LiB⁷⁺ at a bond length of 0.6: a lower bound from the local energy, built term by term

An electron moves around two fixed nuclei on the z axis: A, of charge 5, at z = −0.3, and B, of charge 3, at z = 0.3. The boron nucleus is A, not B. The electron's distances are a from A and b from B. E is the ground-state energy. In atomic units, without the constant Coulomb energy between A and B,
  H = −∇²/2 + V, with V = −5/a − 3/b.
A large variational calculation gives E ≈ −17.8042 (computed), and the continuum starts at 0. The task is to prove a lower bound without a basis set.

Use the prolate spheroidal coordinates λ = 5(a + b)/3 and μ = 5(a − b)/3, and let p = λ² − μ², so that λ ≥ 1, −1 ≤ μ ≤ 1 and V = 20μ/(3p) − 80λ/(3p). The lowest state is unique and has no nodes, so it is a function of λ and μ. With Δ = ∇²,
  |∇λ|² = 100(λ² − 1)/(9p), |∇μ|² = 100(1 − μ²)/(9p), ∇λ·∇μ = 0, Δλ = 200λ/(9p), Δμ = −200μ/(9p).

The local energy of φ = exp(−S) is
  W = Hφ/φ = V + ΔS/2 − |∇S|²/2.
For any state ψ of this form, integration by parts gives ⟨ψ|H − W|ψ⟩ = ∫|∇ψ − ψ∇φ/φ|²/2 ≥ 0, so E ≥ inf W (Barta's inequality). Here S must be finite inside the region. It may have cusps, but no kink across a surface, which would add a delta function to W. W is concave in the coefficients of S, so optimizing them is a convex problem with one constraint for each configuration, and only a few constraints are active. Adding a multiple of f to S changes W at the rate Δf/2 − ∇S·∇f. It can raise the best bound by at most its coefficient times the sum of these rates, weighted by the active constraints' Lagrange multipliers. Limits are for ε → 0⁺. Where W diverges, the constraint is that its leading coefficient is not negative, and the rates are those of that coefficient. The rates use the printed coefficients. Multipliers and optimized values are only computed. The multipliers add up to 1, apart from those where W diverges, and negligible ones are left out. “Proved” means that W ≥ the bound, with its denominators cleared, was verified rigorously for all configurations by Bernstein subdivision. Proved bounds are rounded down, and the gaps and their percentages come from the bounds and E as printed.

Start with S = αλ + βμ, for which
  W = −50α²(λ² − 1)/(9p) − 50β²(1 − μ²)/(9p) + 20(5α − 12)λ/(9p) + 20(3 − 5β)μ/(9p).
With β = 0.6 and α = 2.4, E ≥ −32 is proved, which leaves a gap of 14 to the computed E.
At the optimum, the active constraints are:
  (1) λ = 2, μ = 1 (on the axis, 0.30 from B): W = −50α²/9 + 200α/27 − 100β/27 − 140/9, multiplier 1
  (2) λ = 1, μ = ε − 1 (at A): εW → 50α/9 + 50β/9 − 50/3, multiplier 2.1
  (3) λ = 1 + ε, μ = 1 (at B): εW → 50α/9 − 50β/9 − 10, multiplier 1.4
Constraint (1) lies on μ = 1, where
  W = −50α²/9 + 20(3 − 5β)/(9(λ² − 1)) + 20(5α − 12)λ/(9(λ² − 1)).

Each new term comes from a scan of simple ones, with constants sized from the variational wave function. Every candidate in turn is added, with all the coefficients roughly optimized, and one is picked by how much of the gap it closes, with a penalty for a long Δf. The other candidates shown are sampled afterwards, favouring those that gain, but leaving out any that beat it or nearly tie. Pairs of the candidates shown are tried too, though some may be skipped. A pair is kept only if it looks clearly better than those tried that include the term picked and have no tiny coefficient. The search also tries dropping a term that it added earlier, or changing any constant in it. These tries are reported only when they are adopted.

Round 1. About 35 candidates are tried for a term γf, including these:
  f = λ/(2 + λ), Δf = 400(1 + 2λ)/(9(2 + λ)³(λ² − μ²)).
  f = ln(1 + λ²), Δf = (200(3λ² − 1)/(1 + λ²) + 400(λ² − λ⁴)/(1 + λ²)²)/(9p).
  f = μ⁵, Δf = 1000(2μ³ − 3μ⁵)/(9p).
  f = μ⁶, Δf = 200(5μ⁴ − 7μ⁶)/(3p).
  f = μ², Δf = 200(1 − 3μ²)/(9p).
  f = 1/(3 + μ), Δf = (200μ/(3 + μ)² + 200(1 − μ²)/(3 + μ)³)/(9p).
With all the coefficients optimized again:
  f | rates at (1), (2), (3) | weighted sum | best γ | bound
  λ/(2 + λ) | −2.75, 1.23, 1.23 | 1.6 | no gain (meaning under about 1% of what is left to gain)
  ln(1 + λ²) | −17, 5.6, 5.6 | 2.6 | no gain
  μ⁵ | −18.5, 27.8, −27.8 | 0.96 | no gain
  μ⁶ | −22, −33, −33 | −140 | −0.15 | −22.6
  μ² | −7.4, −11, −11 | −46 | −0.40 | −19.0
  1/(3 + μ) | 0.23, −1.4, 0.35 | −2.2 | −8.9 | −20.7
Keep μ², so that S = αλ + βμ + γμ².
With γ = −0.4, β = 0.67 and α = 1.7, E ≥ −19.05 is proved, which leaves a gap of 1.2.
At the optimum, the active constraints are:
  (1) λ = 1.34, μ = −0.73 (0.18 from A): multiplier 0.92
  (2) λ = 1.34, μ = 1 (on the axis, 0.10 from B): multiplier 0.08

Round 2. About 35 candidates are tried for a term δf, including these:
  f = μ³, Δf = 200(μ − 2μ³)/(3p).
  f = μ/(0.5 + λ), Δf = (−200μ/(0.5 + λ) − 200λμ/(0.5 + λ)² + 200μ(λ² − 1)/(0.5 + λ)³)/(9p).
  f = 1/λ, Δf = −200/(9λ³p).
  f = ln(λ² + μ²), Δf = 200(2 + λ² + μ²)/(9(λ² + μ²)²).
With all the coefficients optimized again:
  f | rates at (1), (2) | weighted sum | best δ | bound
  μ³ | −7.0, −42 | −9.8 | −0.10 | −18.13
  μ/(0.5 + λ) | −0.15, −5.8 | −0.60 | −0.055 | −19.02
  1/λ | 3.0, 4.7 | 3.1 | 0.055 | −18.89
  ln(λ² + μ²) | −1.6, −11 | −2.4 | −0.11 | −18.85
Keep μ³, so that S = αλ + βμ + γμ² + δμ³.
With δ = −0.1, γ = −0.401, β = 0.888 and α = 1.65, E ≥ −18.14 is proved, which leaves a gap of 0.34.
At the optimum, the active constraints are:
  (1) λ = 1.35, μ = −0.5 (0.26 from A): multiplier 0.74
  (2) λ = 1.35, μ = −1 (on the axis, 0.11 from A): multiplier 0.2
  (3) λ = 1.35, μ = 0.85 (0.15 from B): multiplier 0.06
Constraint (2) lies on μ = −1, where
  W = −50α²/9 + 20(5β − 10γ + 15δ − 3)/(9(λ² − 1)) + 20(5α − 12)λ/(9(λ² − 1)).

Round 3. About 30 candidates are tried for a term ηf, including these:
  f = 1/λ.
  f = μ⁵.
  f = μ⁴, Δf = 400(3μ² − 5μ⁴)/(9p).
  f = λ/(2 + λ).
With all the coefficients optimized again:
  f | rates at (1), (2), (3) | weighted sum | best η | bound
  1/λ | 2.4, 4.6, 3.4 | 2.9 | 0.063 | −17.97
  μ⁵ | −7.5, 68, −5.1 | 7.7 | 0.012 | −18.05
  μ⁴ | 9.4, −54, −8.9 | −4.4 | −0.021 | −18.08
  λ/(2 + λ) | −0.32, −0.61, −0.45 | −0.39 | −0.61 | −17.90
Keep λ/(2 + λ), so that S = αλ + βμ + γμ² + δμ³ + ηλ/(2 + λ).
With η = −0.61, δ = −0.1, γ = −0.397, β = 0.886 and α = 1.7556, E ≥ −17.907 is proved, which leaves a gap of 0.10.
At the optimum, the active constraints are:
  (1) λ = 1.7, μ = −1 (on the axis, 0.21 from A): multiplier 0.47
  (2) λ = 1.07, μ = −0.49 (0.17 from A): multiplier 0.4
  (3) λ = 1.7, μ = −0.5 (0.36 from A): multiplier 0.1
  (4) λ = 1.1, μ = 0.85 (0.075 from B): multiplier 0.03

Round 4. About 25 candidates are tried for a term ζf, including these:
  f = μ⁵.
  f = 1/(1.5 + μ), Δf = (200μ/(1.5 + μ)² + 200(1 − μ²)/(1.5 + μ)³)/(9p).
  f = μ²/(2 + λ), Δf = (200(1 − 3μ²)/(2 + λ) − 200λμ²/(2 + λ)² + 200μ²(λ² − 1)/(2 + λ)³)/(9p).
  f = ln(0.5 + λ − μ), Δf = (200(λ + μ)/(0.5 + λ − μ) + 100(μ² − λ²)/(0.5 + λ − μ)²)/(9p).
With all the coefficients optimized again:
  f | rates at (1), (2), (3), (4) | weighted sum | best ζ | bound
  μ⁵ | 29, −12, −4.5, −12 | 8.0 | 0.012 | −17.826
  1/(1.5 + μ) | −24, 14, 4.9, 4.0 | −5.1 | −0.020 | −17.848
  μ²/(2 + λ) | −2.3, 4.5, 1.5, −9.7 | 0.58 | no gain
  ln(0.5 + λ − μ) | −5.0, 6.2, −2.4, 39 | 1.1 | no gain
Keep μ⁵, so that S = αλ + βμ + γμ² + δμ³ + ηλ/(2 + λ) + ζμ⁵.
With ζ = 0.012, η = −0.615, δ = −0.126, γ = −0.4, β = 0.9078 and α = 1.7511, E ≥ −17.827 is proved, which leaves a gap of 0.023.

In all, S = 1.7511λ + 0.9078μ − 0.4μ² − 0.126μ³ − 0.615λ/(2 + λ) + 0.012μ⁵
gives E ≥ −17.827. The gap is 0.16% of the first one, and 0.13% of the binding energy. Optimized, all the terms give −17.826, and leaving out one that was added earlier would give:
  without μ²: −32.0
  without μ³: −18.26
  without λ/(2 + λ): −18.05